Sum-rule bounds on the π polarizability of 4-cyanopyridine

4-Cyanopyridine, C₆H₄N₂, is the planar ring N–CH–CH–C(CN)–CH–CH, numbered 1 to 6 in that order, with C7–N8 on C4. The ring atoms lie on a circle in the yz plane, with z pointing from its centre to N1 and numbers increasing from +z towards +y, and outside bonds are radial. Its bonds, and their symmetric copies, are N1–C2 = 1.33, C2–C3 = 1.40, C3–C4 = 1.41, C4–C7 = 1.44, C7–N8 = 1.16 and C–H = 1.09 Å. Ĥ is the Coulomb Hamiltonian of 8 π electrons (46 more are frozen) in 8 orbitals: π₁² π₂² π₃² π₄² of Hartree–Fock (RHF) in cc-pVDZ, and the 4 virtual π combinations closest to the STO-3G space. Its rounded integrals define a finite-basis problem, not the continuum one. Energies are in Eh, with totals counted from E(RHF) = −338.448 Eh. The Fock levels are π₁ −0.576 (18% each on C4 and N1), π₂ −0.507 (35% on C7), π₃ −0.393 (28% on C4), π₄ −0.372 (26% each on C3 and C5), π₅ 0.141 (25% on C4), π₆ 0.198 (26% each on C2 and C6), π₇ 0.332 (31% on C7) and π₈ 0.450 (23% on C4). Percentages are uncertified weights of orbitals on atoms and, below, of vectors in excitations i → a of the RHF determinant (only the largest are listed).

ψ is the lowest of 924 ¹A₁ states (in C₂v). An excited state n, at ω above it, has strength s = |⟨n|Z|ψ⟩|², where Z sums the electrons' coordinates. Bound α_zz = 2Σs/ω, and likewise α_yy, in atomic units, from the sums m_k = Σsωᵏ, which are expectation values in ψ, and a sharp floor under ω. Bounds are rounded outwards. Widths are taken from the printed bounds; other table entries, intermediate steps and diagnostics use unrounded values.

Z takes ψ into 923 excited ¹A₁ states, as 50% π₃ → π₅, 28% π₄ → π₆ and 5.2% π₂ → π₇. The lowest (16% π₃² → π₅²) has ω ≥ Δ = 0.355. Both ψ and Δ come from an untimed diagonalization, and are then verified. The sums are m₀ = 7.10668, m₁ = 3.04617, m₂ = 1.35597 and m₃ = 0.640046. Putting every ω at Δ gives Unsöld's α_zz ≤ 2m₀/Δ = 14.213/0.355 ≈ 40.1. The mean is a₁ = m₁/m₀ = 0.42864, so by convexity α_zz ≥ 14.213/0.42864 ≈ 33.1. With the variance b₁² = m₂/m₀ − a₁² ≈ 0.00707, the worst case is a 2×2 matrix with elements a₁, b₁ and a* that has one level at Δ. That needs a* = 0.355 + 0.00707/(0.42864 − 0.355) ≈ 0.451, so α_zz ≤ 14.213/(0.42864 − 0.00707/0.4511) ≈ 34.5. From m₃ the true element is a₂ ≈ 0.7415, and 14.213/(0.42864 − 0.00707/0.7415) ≈ 33.91 is a lower bound again. In general the sums through m_2k fix k Lanczos steps, and α_zz = 2m₀/(a₁ − b₁²/(a₂ − b₂²/…)). As the derivatives of 1/ω alternate in sign, this is too low when cut off after a_k (Gauss), and too high when closed by the a* that puts a pole at Δ (Radau):
k | a_k | b_k | a* | α_zz ≥ | ≤ | width/middle
1 | 0.4286 | 0.08411 | 0.4511 | 33.1 | 34.5 | 4.1%
2 | 0.7415 | 0.2429 | 0.5582 | 33.91 | 34.05 | 0.41%
3 | 1.097 | 0.3804 | 0.6237 | 33.974 | 33.993 | 0.056%
4 | 1.213 | 0.4593 | 0.7131 | 33.9829 | 33.9861 | 0.0094%

The 4 steps take 2 ms. At k = 2, Gauss puts the rounded strengths 6.683 at 0.407 and 0.424 at 0.763, and Radau 2.483 at 0.355, 4.483 at 0.454 and 0.141 at 0.919. The uncertified spectrum's main lines are 0.851 at 0.374 (59% π₃ → π₅), 0.634 at 0.397 (18% π₁ → π₅) and 4.53 at 0.411 (60% π₄ → π₆). Radau's pole at Δ gives 41% of its bound, but the real level only 4.7% of α_zz. The upper side has 45% of the unrounded slack. The oscillator strengths sum to 2m₁ = 6.09, against 8 active electrons.

Y takes ψ into 840 excited ¹B₂ states, as 44% π₄ → π₅, 30% π₃ → π₆ and 7.3% π₂ → π₆. The lowest (46% π₄ → π₅) has ω ≥ Δ = 0.230. Here m₀ = 4.306, so α_yy ≤ 8.612/0.230 ≈ 37.5, and then:
k | a_k | b_k | a* | α_yy ≥ | ≤ | width/middle
1 | 0.4372 | 0.09156 | 0.2705 | 19.6 | 21.3 | 8.3%
2 | 0.7631 | 0.3236 | 0.4425 | 20.20 | 20.45 | 1.2%
3 | 0.7830 | 0.4363 | 0.7893 | 20.317 | 20.385 | 0.33%
4 | 1.128 | 0.4583 | 0.8498 | 20.356 | 20.374 | 0.088%

By each table's last row, the difference α_zz − α_yy lies in [13.6089, 13.6301], and its sign is settled at k = 1. At a frequency ν < 0.355, 2/ω becomes 1/(ω − ν) + 1/(ω + ν). At k = 4, the ν² coefficient of α_zz lies in [202.81, 203.18], and α_zz(ν) in:
ν | k = 1 | k = 2 | k = 4
0.11 | [35.4, 37.4] | [36.51, 36.77] | [36.6346, 36.6441]
0.21 | [43.6, 48.9] | [45.8, 47.0] | [46.276, 46.357]
0.32 | [74.9, 139.7] | [86.9, 114.3] | [91.3, 96.7]